The magnetization curve of the spin-(1, ½) Heisenberg sawtooth chain

Each cell n ∈ ℤ has spins aₙ and bₙ of lengths 1 and ½ (ħ = 1), and

H = H₀ − h Sᶻ_total, with H₀ = Σₙ [aₙ·bₙ + bₙ·aₙ₊₁ + 0.75 aₙ·aₙ₊₁].

Bound M, the ground state's Sᶻ per cell, for h ≥ 0.

Bounds on energies, M and h are rounded outwards (lower ones down, upper ones up). Widths come from the printed bounds.

Let e(h) be the ground-state energy per cell. At h = 1.6, the translates of

K = 0.5 a₁·b₁ + 0.5 a₂·b₂ + 0.5 b₁·a₂ + 0.5 b₂·a₃ + 0.375 a₁·a₂ + 0.375 a₂·a₃ − 0.4 aᶻ₁ − 0.8 aᶻ₂ − 0.4 aᶻ₃ − 0.8 bᶻ₁ − 0.8 bᶻ₂

add up to H. The lowest sectors of K begin at −2.059 for total Sᶻ = 0 (26 states), −2.056 for 1 (22), −2.0801 for 2 (13) and −1.592 for 3 (5). So e(1.6) ≥ −2.081.

Below, L ≤ e comes in the same way from clusters of up to seven spins, with the best added operator that cancels between translates. These are separate certificates, which are not printed, and L(1.6) = −2.012 improves on the bound from K. A matrix-product state with ⟨H₀⟩ ≤ ε and magnetization m (both rounded safely) gives e ≤ U = ε − hm, rounded up. Reversing all spins shows that M ≥ 0 for h > 0. A ground state at h is a trial state at h′, so (h′ − h)M ≤ U(h) − L(h′), and the best h′ on each side gives the last column. A cluster certificate proves M = 1.5 for h > 4.001.

h | ε | m | U | L | proved M
0 | −1.423 | 0 | −1.423 | −1.484 | within ±0.22
0.4 | −1.3956 | 0.1666 | −1.4622 | −1.508 | 0 to 0.37
0.8 | −1.1907 | 0.5 | −1.5907 | −1.61 | 0.20 to 0.53
1.2 | −1.1907 | 0.5 | −1.7907 | −1.809 | 0.45 to 0.56
1.6 | −1.1907 | 0.5 | −1.9907 | −2.012 | 0.47 to 0.62
2 | −0.9224 | 0.638 | −2.1984 | −2.238 | 0.49 to 0.82
2.4 | −0.5545 | 0.8063 | −2.4896 | −2.526 | 0.62 to 0.97
2.8 | −0.1545 | 0.9601 | −2.8427 | −2.874 | 0.79 to 1.11
3.2 | 0.267 | 1.1009 | −3.2558 | −3.284 | 0.95 to 1.24
3.6 | 0.7082 | 1.2305 | −3.7216 | −3.75001 | 1.09 to 1.33
4 | 1.75001 | 1.5 | −4.24999 | −4.25001 | 1.24 to 1.5
4.4 | 1.75 | 1.5 | −4.85 | −4.85 | 1.5

The trial states stay at m ≈ 1/2 (1/3 of saturation) from h = 0.8 to 1.6, but with U − L up to 0.0213 there, M is held only loosely. The trial state at h = 0.8 has, averaged over n, ⟨aᶻₙ⟩ = 0.118, ⟨bᶻₙ⟩ = 0.382, ⟨aₙ·bₙ⟩ = −0.175, ⟨bₙ·aₙ₊₁⟩ = −0.175 and ⟨aₙ·aₙ₊₁⟩ = −1.121.

At h = 1.2, the rows 0.8 and 1.6 give (−1.61 + 1.7907)/0.4 ≤ M ≤ (−1.7907 + 2.012)/0.4. That interval depends on the cluster (a run of sites in the order a₁, b₁, a₂, …) as follows. The row a₁…a₃ beats the −2.081 of K on the same cluster, because K has only simple weights and no other added operator.

best of up to three clusters of each length, by the sum of both L | L(0.8) | L(1.6) | M(1.2) | width, as a part of saturation | time
a₁b₁a₂ | −1.909 | −2.30001 | 0 to 1.28 | 85% | 0.09 s
a₁…b₂ | −1.90001 | −2.30001 | 0 to 1.28 | 85% | 0.1 s
a₁…a₃ | −1.671 | −2.056 | 0.29 to 0.67 | 25% | 0.3 s
a₁…b₃ | −1.636 | −2.035 | 0.38 to 0.62 | 16% | 0.5 s
first table (up to 7 spins) | −1.61 | −2.012 | 0.45 to 0.56 | 7.3% | 4 s

The rounded table can't prove an exactly flat plateau, but it limits how wide one can be. A state of magnetization M has ⟨H₀⟩ ≥ L + hM for every row of the first table. To be a ground state it must lie at or below every trial energy, which is possible only between the fields listed here for chosen values of M.

M | ⟨H₀⟩ ≥ | lowest h | highest h
0 | −1.484 | 0 | (−1.3956 + 1.484)/0.1666 ≤ 0.54
1/2 | −1.209 | (−1.209 + 1.3956)/(0.5 − 0.1666) ≥ 0.55 | (−0.9224 + 1.209)/(0.638 − 0.5) ≤ 2.08
1 | −0.074 | (−0.074 + 0.5545)/(1 − 0.8063) ≥ 2.48 | (0.267 + 0.074)/(1.1009 − 1) ≤ 3.38